Moment hierarchy for the spin-1/2 XXZ model in a field on the face-centred cubic lattice, Δ = 2, h = 12

Spins 1/2 with Pauli matrices X, Y, Z sit on the infinite face-centred cubic lattice. Its 3D cell has one site (A), and A(1,0,0) is A shifted by (1,0,0) cells. Each cell's six bonds are equivalent, with J = 1: A–A(1,0,0), A–A(0,1,0), A–A(0,0,1), A–A(1,−1,0), A–A(1,0,1), A–A(0,1,1).
H = Σ J (XᵢXⱼ + YᵢYⱼ + Δ ZᵢZⱼ) − h Σ Zᵢ counts each bond once, with Δ = 2 and h = 12. Bound the ground-state energy per site, e.

Bounds and proved ranges are rounded outwards (lower ends down, upper ends up). Gaps and percentages come from the printed numbers.

Let t be the mean of ⟨XX + YY⟩ over the bonds, z that of ⟨ZZ⟩ over the bonds and m that of ⟨Z⟩ over the sites. Then e = 6t + 12z − 12m. Averaged over spin rotations about z, a bond has ⟨XX⟩ = ⟨YY⟩ = t/2. Squares give a first bound. Products are symmetrized, so that anticommuting strings cancel, and a string outside H is bounded by ±1.
Call A site 0 and A(1,0,0), A(−1,0,0), A(0,1,0), A(0,−1,0), A(0,0,1), A(0,0,−1), A(1,−1,0), A(−1,1,0), A(1,0,1), A(−1,0,−1), A(0,1,1), A(0,−1,−1) sites 1 to 12, with T₁ = X₀X₁+X₀X₂+X₀X₃+X₀X₄+X₀X₅+X₀X₆+X₀X₇+X₀X₈+X₀X₉+X₀X₁₀+X₀X₁₁+X₀X₁₂+Y₀Y₁+Y₀Y₂+Y₀Y₃+Y₀Y₄+Y₀Y₅+Y₀Y₆+Y₀Y₇+Y₀Y₈+Y₀Y₉+Y₀Y₁₀+Y₀Y₁₁+Y₀Y₁₂, T₂ = Z₀Z₁+Z₀Z₂+Z₀Z₃+Z₀Z₄+Z₀Z₅+Z₀Z₆+Z₀Z₇+Z₀Z₈+Z₀Z₉+Z₀Z₁₀+Z₀Z₁₁+Z₀Z₁₂ and T₃ = Z₀. For V = −1.735 − 0.083 T₁ − 0.147 T₂ + T₃,
  0 ≤ V² = 3.010225 + 0.28801 T₁ + 0.51009 T₂ − 3.47 T₃ + 0.006889 T₁² + 0.024402 T₁T₂ − 0.166 T₁T₃ + 0.021609 T₂² − 0.294 T₂T₃ + T₃².
On average T₁ = 12t, T₂ = 12z, T₃ = m, T₁² ≤ 192 + 48t − 24z, T₁T₂ = −12t, T₁T₃ = 0, T₂² ≤ 96 + 48z, T₂T₃ = 12m and T₃² = 1, so 3.493968 t + 6.992976 z − 6.998 m ≥ −7.407377.
Multiplying by 1.715 gives e ≥ −12.70366 + R, with the remainder R = 0.00785 t + 0.00705 z + 0.00157 m (rounded away from zero). Since t ≥ −2, z ≥ −1 and m ≥ −1, R ≥ −0.02432. So e ≥ −12.7280.

Any state bounds e from above. These repeat a unit along the given cell vectors, perhaps with commuting or disjoint gates on top, so that interval arithmetic can evaluate them on the infinite lattice.
optimized unit | repeated by | e ≤
four unentangled spins | (1,1,1) (1,−1,1) (1,−1,−1) | −6 + 10⁻⁶
four spins with 24 commuting gates exp(−iθSᶻSᶻ), one a bond, in local axes | (1,1,1) (1,−1,1) (1,−1,−1) | −6.3527
one 16-site cluster | (3,−1,1) (1,1,3) (0,2,0) | −6.1971
one 16-site cluster joined by four 4-site gates | (3,−1,1) (1,1,3) (0,2,0) | −6.2931

The matrix ⟨P†Q⟩ over any list of operators is positive semidefinite in every state. A ground state averaged over symmetries keeps its energy, so entries can be equated under translations and 48 point operations, and many vanish or coincide by spin symmetries and time reversal. Optimizing over the remaining entries, or moments, is a semidefinite program, whose dual certificate is verified in interval arithmetic. The list is centred on A, with 1 included, and reach is the sum of an operator's sites' distances from the centre, in bonds. For example, with A, A(1,0,0), A(−1,0,0), A(0,1,0) as sites 0 to 3, the matrix's real part includes
P \ Q | X₀ | X₁ | X₂ | iZ₀Y₂ | iZ₀Y₃
X₀ | 1 | (1/2)t | (1/2)t | (1/2)t | (1/2)t
X₁ | (1/2)t | 1 | ⟨X₁X₂⟩ | 0 | 0
X₂ | (1/2)t | ⟨X₁X₂⟩ | 1 | −z | 0
iZ₀Y₂ | (1/2)t | 0 | −z | 1 | ⟨Y₂Y₃⟩
iZ₀Y₃ | (1/2)t | 0 | 0 | ⟨Y₂Y₃⟩ | 1

rung | operators added (how many) | moments | e ≥ | relative gap to −6.3527 | uncertified t, z, m | seconds
1 | X, Y, Z to reach 1 (39); H's own bond strings to reach 1 (36) | 17 | −7.7321 | 22% | −0.36, −0.13, 0.33 | <0.1
2 | X, Y, Z to reach 2 (165); H's own bond strings to reach 2 (108) | 127 | −7.7321 | 22% | −0.36, −0.13, 0.33 | 0.4
3 | other Pauli strings on bonds to reach 2 (216) | 210 | −7.0732 | 11% | −0.25, −0.11, 0.35 | 2
4 | X, Y, Z to reach 3 (441) | 338 | −6.9783 | 9.8% | −0.23, −0.11, 0.36 | 5
Here and below, a list inherits the bound of any list that it contains, where that is higher than its own solve gave.

Starting from rung 3's −7.0732, each group of operators is either dropped or extended by one shell:
operators | e ≥ if dropped | next reach (how many) | moments | e ≥ if extended
X, Y, Z | −9.2073 | 3 (441) | 338 | −6.9783
H's own bond strings | −7.0740 | not run | – | –
other Pauli strings on bonds | −7.7321 | not run | – | –
Dropping X, Y, Z costs most, 2.1341 or 296% of that rung's gap.

Rung 4 raises the −12.7280 worked out above to −6.9783, with a separate certificate that isn't printed. So −6.9783 ≤ e ≤ −6.3527, which is 0.3527 to 0.9783 below the unentangled state's −6. Diagonalizing 15 sites with periods (2,1,2) (2,−2,−1) (1,1,−1) gives an uncertified −5.7910, which the upper bound rules out for the infinite lattice. Minimizing and maximizing a mean under rung 3 and e ≤ −6.3527 bounds it too.
symmetry-averaged mean | rung 4, uncertified | best trial state | proved range
t | −0.233 | −0.098 | −0.399 to −0.017
z | −0.107 | 0.019 | −0.273 to 0.148
m | 0.357 | 0.499 | 0.148 to 0.559
XX on A–A(1,1,1) (2 steps) | 0.150 | not run | −0.325 to 0.609
XX on A–A(1,1,0) (2 steps) | 0.048 | not run | −0.213 to 0.265
XX on A–A(2,1,1) (3 steps) | −0.071 | not run | −0.275 to 0.226
XX on A–A(1,1,−1) (3 steps) | −0.062 | not run | not run

At other values of h, rung 3 and a state with commuting gates, its repeating unit and angles chosen afresh for each row, give these bounds, beside the rung's uncertified means:
h | e ≥ | e ≤ | relative gap | t | z | m | XX on A–A(1,1,1)
6 | −5.4780 | −4.5402 | 21% | −0.28 | −0.23 | 0.18 | 0.18
8 | −5.8907 | −4.8314 | 22% | −0.27 | −0.20 | 0.24 | 0.17
10 | −6.4225 | −5.4610 | 18% | −0.26 | −0.16 | 0.30 | 0.17
14 | −7.8422 | −7.3516 | 6.7% | −0.24 | −0.05 | 0.41 | 0.15
16 | −8.7291 | −8.3506 | 4.5% | −0.22 | 0.01 | 0.47 | 0.14
20 | −10.8250 | −10.3486 | 4.6% | −0.21 | 0.16 | 0.57 | 0.13